The order of the low levels of LiHeH⁴⁺ (triangle with sides R and 3R/2 at 90°, R = 1.25 bohr)

Two electrons move in the continuum around fixed nuclei: Li is a distance R from H and He is 3R/2 from it, at an angle of 90°, where R = 1.25. In atomic units Ĥ = h₁ + h₂ + 1/r₁₂, with h = −∇²/2 − 3/r_Li − 1/r_H − 2/r_He. Energies omit the nuclear repulsion, 3/1.25 + 2/1.875 + 6/2.2535 ≈ 6.129. The point group is Cs, with Li at (0.88, 0, 0), H at (0, −0.88, 0) and He at (−1.33, 0.44, 0). Levels are numbered 1¹A′, 2¹A′, … in each sector. How much of their order can be proved?

Bounds are rounded outwards (lower ones down, upper ones up). Gaps come from the printed numbers.

The states of h below −1.15 are counted by the eigenvalues above 1 of its Birman–Schwinger kernel. Expanding that in 1518 Sturmians, with a bound on the rest, shows that eigenvalue number 19 is at most 0.98, so there are only 18: 13×a′ + 5×a″. Gaussian orbitals |i⟩ approximate those, and 6×a′ + 2×a″ more allow for correlation. Bounds on their residuals prove h ≥ Σ eᵢ|i⟩⟨i| − 1.15(1 − P), where P projects on all 26. These are the main ones used below, with their radius about the centre of charge, their mean inverse distance from each kind of centre (which shows where they sit) and their e:

orbital | √⟨r²⟩ | ⟨1/r_Li⟩ | ⟨1/r_H⟩ | ⟨1/r_He⟩ | e
1a′ | 1.02 | 2.97 | 0.84 | 0.45 | −6.215
2a′ | 1.43 | 0.57 | 0.67 | 1.80 | −3.972
3a′ | 1.38 | 0.87 | 1.40 | 0.75 | −3.159
1a″ | 1.59 | 0.82 | 0.68 | 0.49 | −2.618
4a′ | 1.6 | 0.86 | 0.62 | 0.74 | −2.542
5a′ | 2.2 | 0.84 | 0.51 | 0.37 | −2.247

Without repulsion a configuration has its bare energy, the sum of its e. A state with an electron outside P is only known to lie above −6.215 − 1.15 = −7.365, a ceiling on every bound from these orbitals. Bazley's projection restores part of the repulsion: by Cauchy–Schwarz, 1/r₁₂ is at least the operator that is (Q r₁₂ Q)⁻¹ on a set Q of configurations and 0 elsewhere, so that replacement lowers every level. Here Q holds all 676 products, and the true Ĥ in the same space gives upper bounds (9.4 s). Each gap is relative to the level's distance below the one-electron ion at −6.214.

level | leading configuration (uncertified) | its bare energy | lower | upper | gap
1¹A′ | (1a′)² 95% | −6.215 − 6.215 = −12.430 | −10.877 | −10.730 | 3.3%
1³A′ | 1a′ 2a′ 98% | −6.215 − 3.972 = −10.187 | −9.687 | −9.675 | 0.35%
2¹A′ | 1a′ 2a′ 94% | −6.215 − 3.972 = −10.187 | −9.653 | −9.629 | 0.70%
2³A′ | 1a′ 3a′ 97% | −6.215 − 3.159 = −9.374 | −8.687 | −8.668 | 0.77%
3¹A′ | 1a′ 3a′ 91% | −6.215 − 3.159 = −9.374 | −8.577 | −8.522 | 2.4%
1³A″ | 1a′ 1a″ 94% | −6.215 − 2.618 = −8.833 | −8.172 | −8.154 | 0.93%
1¹A″ | 1a′ 1a″ 88% | −6.215 − 2.618 = −8.833 | −8.125 | −8.094 | 1.6%
3³A′ | 1a′ 4a′ 93% | −6.215 − 2.542 = −8.757 | −8.082 | −8.060 | 1.2%
4¹A′ | 1a′ 4a′ 88% | −6.215 − 2.542 = −8.757 | −8.006 | −7.956 | 2.9%
4³A′ | 1a′ 5a′ 91% | −6.215 − 2.247 = −8.462 | −7.860 | −7.843 | 1.0%
5¹A′ | 1a′ 5a′ 80% | −6.215 − 2.247 = −8.462 | −7.804 | −7.767 | 2.4%

The same calculation puts every other level at −7.698 or above, so exactly 6·1 + 5·3 = 21 states lie lower, counting each level's spin and spatial degeneracy. The proved order is 1¹A′ < 1³A′ < 2¹A′ < 2³A′ < 3¹A′ < 1³A″ < 1¹A″ < 3³A′ < 4¹A′ < 4³A′ < 5¹A′.

Separate Temple–Lehmann bounds with correlated Gaussians narrow 1¹A′ to [−10.7418635, −10.7418088], 1³A′ to [−9.676423, −9.676306] and 1³A″ to [−8.158779, −8.157808].

Where one configuration makes up at least half of both a triplet and a singlet of the same symmetry, the best of these enclosures test Hund's rule. The means are those of the pure configuration in each spin:

configuration | levels | ⟨r₁₂⟩ | ⟨1/r₁₂⟩ | singlet − triplet | lower level
1a′ 2a′ | 1³A′, 2¹A′ | 2.11, 2.07 | 0.525, 0.583 | [0.023306, 0.047423] | triplet
1a′ 3a′ | 2³A′, 3¹A′ | 1.64, 1.53 | 0.724, 0.896 | [0.091, 0.165] | triplet
1a′ 1a″ | 1³A″, 1¹A″ | 1.63, 1.52 | 0.732, 0.856 | [0.032808, 0.064779] | triplet
1a′ 4a′ | 3³A′, 4¹A′ | 1.66, 1.56 | 0.739, 0.889 | [0.054, 0.126] | triplet
1a′ 5a′ | 4³A′, 5¹A′ | 1.80, 1.75 | 0.656, 0.795 | [0.039, 0.093] | triplet